The Neumann gap of a polyomino of 16 squares

· · · A · · ·
· · · B · · ·
· · · C · D E
F G H I J K ·
· L M · N · ·
· O P · · · ·

With ∂ψ/∂n = 0 on the boundary of these 16 unit squares, the continuum −∇² has λ₁ = 0. Bound λ₂. Refine the bounds with high-order elements.

Bounds are rounded outwards (lower ones down, upper ones up). Widths come from the printed bounds.

Let m be the mean of ψ on a square. Over adjacent pairs, Σ(m − m′)² ≤ ∫|∇ψ|², and the variance within the squares is at most ∫|∇ψ|²/π². Adding the variances between and within them gives 1/λ₂ ≤ 1/a + 1/π², where a is the gap of the squares' graph Laplacian.

Dropping LM and OP leaves a tree. Join every pair of squares by its path. By Cauchy–Schwarz, 16/a is at most the largest total length of the paths through one link.

link | smaller side | sizes | each side's summed distances to it | total length
HI | FGHLMOP | 7, 9 | 11, 18 | 7×9 + 9×11 + 7×18 = 288
IJ | DEJKN | 5, 11 | 7, 24 | 5×11 + 11×7 + 5×24 = 252
GH | FGLO | 4, 12 | 4, 30 | 4×12 + 12×4 + 4×30 = 216
JK | DEK | 3, 13 | 3, 36 | 3×13 + 13×3 + 3×36 = 186
CI | ABC | 3, 13 | 3, 30 | 3×13 + 13×3 + 3×30 = 168
DK | DE | 2, 14 | 1, 49 | 2×14 + 14×1 + 2×49 = 140
BC | AB | 2, 14 | 1, 43 | 2×14 + 14×1 + 2×43 = 128
GL | LO | 2, 14 | 1, 43 | 2×14 + 14×1 + 2×43 = 128
HM | MP | 2, 14 | 1, 35 | 2×14 + 14×1 + 2×35 = 112
DE | E | 1, 15 | 0, 63 | 15 + 63 = 78
AB | A | 1, 15 | 0, 57 | 15 + 57 = 72
LO | O | 1, 15 | 0, 57 | 15 + 57 = 72
MP | P | 1, 15 | 0, 49 | 15 + 49 = 64
FG | F | 1, 15 | 0, 45 | 15 + 45 = 60
JN | N | 1, 15 | 0, 41 | 15 + 41 = 56

So a ≥ 1/18 and λ₂ ≥ 0.0552. The full Laplacian has the diagonal (1, 2, 2, 2, 1, 1, 3, 3, 3, 3, 2, 3, 3, 1, 2, 2). With 0.105 taken off it, the pivots are 0.895, 0.778, 0.609, 1.90, 0.367, 0.895, 1.78, 2.33, 0.825, 1.68, 0.015, 0.017, −1534, 3.62, 1.27, 0.0016. Only M's is negative, so a > 0.105 and λ₂ ≥ 0.103. From above, try a bilinear ψ with these corner values:

  ·   ·   ·   5   5   ·   ·   ·
  ·   ·   ·   5   5   ·   ·   ·
  ·   ·   ·   4   3  22  23  24
−17 −16 −12  −1   5  18  22  24
−17 −16 −13  −7   9  15  19   ·
  · −17 −16 −15  13  12   ·   ·
  · −17 −17 −17   ·   ·   ·   ·

Summed from A to P, ∫|∇ψ|² = (0 + 16 + 100 + 84 + 16 + 6 + 76 + 532 + 832 + 592 + 150 + 52 + 280 + 88 + 4 + 16)/6 = 474, ∫ψ² = (900 + 658 + 310 + 16296 + 19468 + 9804 + 7348 + 2710 + 472 + 5254 + 12396 + 8674 + 5986 + 5434 + 10102 + 9514)/36 = 6407/2 and ∫ψ = 1/4. Without its mean, ψ gives λ₂ ≤ 0.148. On triangles of diameter h, Crouzeix–Raviart elements with Liu's correction, and conforming linear ones, give these lower and upper bounds:

h | edges | lower | upper | width/upper | time
1 | 111 | 0.113 | 0.154 | 27% | 6 ms
1/2 | 414 | 0.124 | 0.141 | 12% | 10 ms
1/4 | 1596 | 0.1291 | 0.1358 | 4.9% | 30 ms
1/8 | 6264 | 0.1311 | 0.1338 | 2.0% | 0.2 s (also bounding λ₃ to λ₆)

The finest mesh also proves λ₃ ≥ ρ = 0.211. For a normalized trial state u of energy Λ < ρ and a field σ with div σ = −Λu and σ·n = 0 on the walls, let η² = ∫|σ − ∇u|². Lehmann–Goerisch gives 1/λ₂ ≤ 1/Λ + ρη²/(Λ²(ρ − Λ)).

degree | triangles | η² | lower | upper Λ | width/upper | time
2 | 64 | 0.0056 | 0.122 | 0.137 | 11% | 10 ms
3 | 256, graded | 6.6×10⁻⁵ | 0.13233 | 0.132516 | 0.14% | 30 ms
4 | 448, graded | 1.83×10⁻⁶ | 0.1324645 | 0.1324695 | 0.0038% | 70 ms